Electron capture from hydrogen (n = 2) into N⁶⁺ (n = 10)

An electron in ℝ³ has H = −½Δ − 7/r_A − 1/r_B in atomic units, with A and B fixed R apart. In ξ = (r_A+r_B)/R and η = (r_B−r_A)/R, the level 11nσ of NH⁷⁺ has axial angular momentum m = 0, no node in ξ and 10 nodes in η, and 12oσ has one more in η (the names are those of the united atom). How close do their energies E come for 40 ≤ R ≤ 60?

Bounds are rounded outwards (lower ones down, upper ones up). Percentages and the tables' bounds on the gap come from the printed numbers.

A's n = 10 parabolic state with n₁ = 0, n₂ = 9 has E ≈ −0.2450 − 1/R − 135/(7R²) − 394.9/R³, and B's n = 2 state with n₂ = 1 has E ≈ −1/8 − 7/R − 21/R² − 42/R³. To order 1/R these uncertified curves meet at 6/(3/25) = 50.0, and with all their terms at 49.1. Their combinations have 9 + 1 = 10 or 11 nodes in η.

With E = −2p²/R², 2r_Ar_B(H−E) is the sum of X = −∂(ξ²−1)∂ + p²(ξ²−1) − 8Rξ on ξ > 1 and Y = −∂(1−η²)∂ + p²(1−η²) − 6Rη on |η| < 1. Both levels use X's lowest eigenvalue α, with Y's eleventh or twelfth β. Those never coincide, so 11nσ and 12oσ can't cross. As α + β grows with p and vanishes at a level, the level is above a trial energy exactly when α + β > 0 there. On Laguerre and Legendre series, X and Y are diagonal plus a sum of squares. Dropping the squares beyond a cut gives exact floors under α and β, and zeroing the coefficients beyond it gives ceilings.
At R = 48.2 and p = 18.07, 11nσ has α ≤ −360.8 and β ≤ 360.6, so α + β ≤ −0.2, and 12oσ has α ≥ −360.9 and β ≥ 361.2, so α + β ≥ 0.3. In Y, 326.5(1−η²) − 289.2η crests at η = −0.44 with the value 390.5, 30.0 above 11nσ's β ≈ 360.5, so the electron has to tunnel from B to A.

At 48.2, cuts at N Laguerre and L Legendre terms give:
N | L | 11nσ | 12oσ | apart by at least | time
2 | 19 | [−0.889, −0.271] | [−0.647, −0.240] | overlap | 20 ms
2 | 21 | [−0.647, −0.280] | [−0.499, −0.253] | overlap | 20 ms
3 | 24 | [−0.342, −0.280] | [−0.286, −0.270] | overlap | 20 ms
3 | 27 | [−0.2858, −0.2811] | [−0.2811, −0.2794] | overlap | 20 ms
3 | 30 | [−0.28182, −0.28157] | [−0.28061, −0.28035] | 0.00096 | 30 ms
4 | 33 | [−0.28160, −0.28159] | [−0.28038, −0.28037] | 0.00121 | 30 ms

From 40 to 60 the two trade places. The last column has each one's probability (uncertified) of being on B's side of the crest in Y's potential.
R | 11nσ | 12oσ | gap ≤ | on B
40 | [−0.318, −0.317] | [−0.296, −0.295] | 0.023 | 0.91, 0.12
47 | [−0.2856, −0.2855] | [−0.2826, −0.2825] | 0.0031 | 0.89, 0.10
47.7 | [−0.2831, −0.2830] | [−0.2815, −0.2814] | 0.0017 | 0.76, 0.24
48.2 | [−0.281595, −0.281594] | [−0.280374, −0.280373] | 0.00123 | 0.41, 0.58
48.7 | [−0.2806, −0.2805] | [−0.2790, −0.2789] | 0.0017 | 0.11, 0.88
50 | [−0.2788, −0.2787] | [−0.2748, −0.2747] | 0.0041 | 0.01, 0.99
60 | [−0.270, −0.269] | [−0.249, −0.248] | 0.022 | <0.01, >0.99

A table says nothing between its rows, but the product RE falls as R grows, by the virial theorem. So on a stretch [x, y] the gap is at least (y × 12oσ's floor at y − x × 11nσ's ceiling at x)/y. For instance,
on [55.7, 60], (55.7×0.273 − 60×0.249)/60 ≥ 0.00443;
on [53, 55.7], (53×0.275 − 55.7×0.259)/55.7 ≥ 0.00266;
on [51.3, 53], (51.3×0.2772 − 53×0.2657)/53 ≥ 0.00260;
on [48.32, 48.45], (48.32×0.28131 − 48.45×0.27971)/48.45 ≥ 0.000845;
on [48.2, 48.32], (48.2×0.28159 − 48.32×0.28007)/48.32 ≥ 0.000820;
on [48.08, 48.2], (48.08×0.2819 − 48.2×0.28038)/48.2 ≥ 0.000818;
on [47.94, 48.08], (47.94×0.2823 − 48.08×0.28066)/48.08 ≥ 0.000817;
on [43.5, 45.4], (43.5×0.2998 − 45.4×0.2852)/45.4 ≥ 0.00205;
on [40, 43.5], (40×0.317 − 43.5×0.289)/43.5 ≥ 0.00249.
20 stretches prove a gap of at least 0.000700, 36 stretches (1.3 s) prove 0.00110, and 75 stretches (2.5 s) prove 0.00120. So the least gap is in [0.00120, 0.00123], which fixes it to 2.5%; its top end is 0.98% of hydrogen's n = 2 binding energy.

The slopes of the two series differ by 6/R² + 3.43/R³ − 1059/R⁴ = 0.00242 at R = 48.2. With that, Landau–Zener theory (no bound) gives even odds of capture in one passage at the radial speed π(0.00123)²/(2 ln 2 × 0.00242) = 0.0014.